Moment hierarchy for the spin-1/2 Heisenberg model on an eight-coordinated tetragonal net

Spins 1/2 sit on an infinite eight-coordinated tetragonal net. Its 3D cell has two sites (A1, A2), and A2(0,1,0) is A2 shifted by (0,1,0) cells. Each cell's eight bonds are equivalent, with J = 1: A1–A2, A1–A2(0,1,0), A1–A2(2,0,0), A1–A2(0,1,−1), A1–A2(0,−1,−1), A1–A2(2,1,0), A1–A2(1,1,−1), A1–A2(1,−1,−1).
H = Σ J Sᵢ·Sⱼ counts each bond once, with ħ = 1. Bound the ground-state energy per site, e.

Bounds and proved ranges are rounded outwards (lower ends down, upper ends up), and a tiny safety margin can shift even round values. Gaps and percentages come from the printed numbers.

Let c be the mean of ⟨S·S⟩ over the bonds. Then e = 4c. Squares give a first bound. Their four-spin terms cancel by S×S = iS, and an unbonded pair is given its extreme S·S.
Let S be A1's spin, and L the sum over A2, A2(0,1,0), A2(2,0,0), A2(0,1,−1), A2(0,−1,−1), A2(2,1,0), A2(1,1,−1), A2(1,−1,−1). For U = −5S − 0.5 L + iS×L and V = 2.5 + S·L,
  0 ≤ U†·U + V² = 25 + 18S·L + L².
On average S·L = 8c and L² ≤ 20, so 144c ≥ −45.
Multiplying by 1/36 gives e ≥ −1.2500.

Any state bounds e from above. These repeat a unit along the given cell vectors, perhaps with commuting or disjoint gates on top, so that interval arithmetic can evaluate them on the infinite lattice.
optimized unit | repeated by | e ≤
two unentangled spins | (1,0,0) (0,1,0) (0,0,1) | −1 + 10⁻⁶
two spins with 8 commuting gates exp(−iθSᶻSᶻ), one a bond, in local axes | (1,0,0) (0,1,0) (0,0,1) | −1.1324
one 16-site cluster | (2,1,1) (1,−2,−1) (0,1,−1) | −1.0532
one 16-site cluster joined by four 4-site gates | (2,−1,1) (1,2,0) (1,−1,−1) | −1.0836

The matrix ⟨P†Q⟩ over any list of operators is positive semidefinite in every state. A ground state averaged over symmetries keeps its energy, so entries can be equated under translations and 16 point operations, and many vanish or coincide by spin symmetries and time reversal. Optimizing over the remaining entries, or moments, is a semidefinite program, whose dual certificate is verified in interval arithmetic. The list is centred on A1, with 1 included, and reach is the sum of an operator's sites' distances from the centre, in bonds. For example, with A1, A2, A2(0,1,0) as sites 0 to 2, the matrix's real part, summed over components, includes
P \ Q | S₀ | S₁ | S₂ | iS₀×S₁ | iS₀×S₂
S₀ | 3/4 | c | c | −c | −c
S₁ | c | 3/4 | ⟨S₁·S₂⟩ | c | 0
S₂ | c | ⟨S₁·S₂⟩ | 3/4 | 0 | c
iS₀×S₁ | −c | c | 0 | 3/8 − (1/2)c | (1/2)⟨S₁·S₂⟩
iS₀×S₂ | −c | 0 | c | (1/2)⟨S₁·S₂⟩ | 3/8 − (1/2)c

rung | operators added (how many) | moments | e ≥ | relative gap to −1.1324 | seconds
1 | Sᵢ to reach 1 (9) | 7 | −3.0001 | 165% | <0.1
2 | Sᵢ to reach 2 (57) | 51 | −3.0001 | 165% | <0.1
3 | Sᵢ·Sⱼ on bonds to reach 3 (64) | 225 | −1.8616 | 64% | 0.1
4 | Sᵢ×Sⱼ on bonds to reach 1 (8) | 225 | −1.2617 | 11% | 0.1
5 | rank-2 SᵢSⱼ on bonds to reach 1 (8) | 225 | −1.2617 | 11% | 0.1
6 | products of spins two steps apart to reach 2 (228) | 1124 | −1.1923 | 5.3% | 1
7 | three-spin products to reach 2 (112) | 1124 | −1.1923 | 5.3% | 2
8 | Sᵢ×Sⱼ on bonds to reach 3 (64); rank-2 SᵢSⱼ on bonds to reach 3 (64); three-spin products to reach 4 (368) | 3093 | −1.1651 | 2.9% | 26
Rank 2 is the symmetric traceless part of the tensor product, and pairs two steps apart get all three products. Three-spin products live on connected triples, as Sᵢ(Sⱼ·Sₖ) and Sᵢ·(Sⱼ×Sₖ). The levels of an eight-arm star require 8c ≥ −2.5, but rungs 1, 2, 3, 4 and 5 have −6.000, −6.000, −3.723, −2.523 and −2.523. Rung 6 has −2.385.

Starting from rung 7's −1.1923, each group of operators is either dropped or extended by one shell, and the extensions' gains were used to choose rung 8:
operators | e ≥ if dropped | next reach (how many) | moments | e ≥ if extended
Sᵢ | −1.1923 | 3 (185) | 2290 | −1.1679
Sᵢ·Sⱼ on bonds | −1.1923 | not run | – | –
Sᵢ×Sⱼ on bonds | −1.1923 | 3 (64) | 2129 | −1.1694
rank-2 SᵢSⱼ on bonds | −1.1923 | 3 (64) | 2129 | −1.1923
products of spins two steps apart | −1.2501 | not run | – | –
three-spin products | −1.1923 | 3 (336) | 2129 | −1.1705
Dropping products of spins two steps apart costs most, 0.0578 or 96% of that rung's gap. Of the extensions that were run, that of Sᵢ gains most, 0.0244 or 41% of that rung's gap. Adding Sᵢ·Sⱼ on bonds gained 1.1385 at first, but none of that is lost by dropping them now.

Rung 8 raises the −1.2500 worked out above to −1.1651, with a separate certificate that isn't printed. So −1.1651 ≤ e ≤ −1.1324, which is 0.1324 to 0.1651 below the unentangled state's −1. Quantum Monte Carlo on 1200 sites at temperature 1/40 gives an uncertified −1.1417 ± 0.0002, 72% of the way from the lower bound to the upper. Minimizing and maximizing a mean under rung 7 and e ≤ −1.1324 bounds it too.
symmetry-averaged mean | rung 8, uncertified | proved range
S·S on A1–A1(1,0,0) (2 steps) | 0.224 | ≥ 0.132
S·S on A1–A1(0,0,1) (2 steps) | 0.220 | ≥ 0.125
S·S on A1–A2(1,0,0) (3 steps) | −0.223 | −0.363 to −0.014
S·S on A1–A2(1,−1,0) (3 steps) | −0.224 | −0.413 to 0.054

At other values of the spin S, rung 7 and a state with commuting gates, its repeating unit and angles chosen afresh for each row, give these bounds, beside the rung's uncertified means, all divided by S²:
S | e/S² ≥ | e/S² ≤ | relative gap | c | S·S on A1–A1(1,0,0)
1 | −4.3578 | −4.2576 | 2.4% | −1.09 | 0.96
3/2 | −4.2278 | −4.1700 | 1.4% | −1.06 | 0.97
2 | −4.1661 | −4.1269 | 0.95% | −1.04 | 0.98
5/2 | −4.1303 | −4.1012 | 0.71% | −1.03 | 0.98
3 | −4.1072 | −4.0841 | 0.57% | −1.03 | 0.98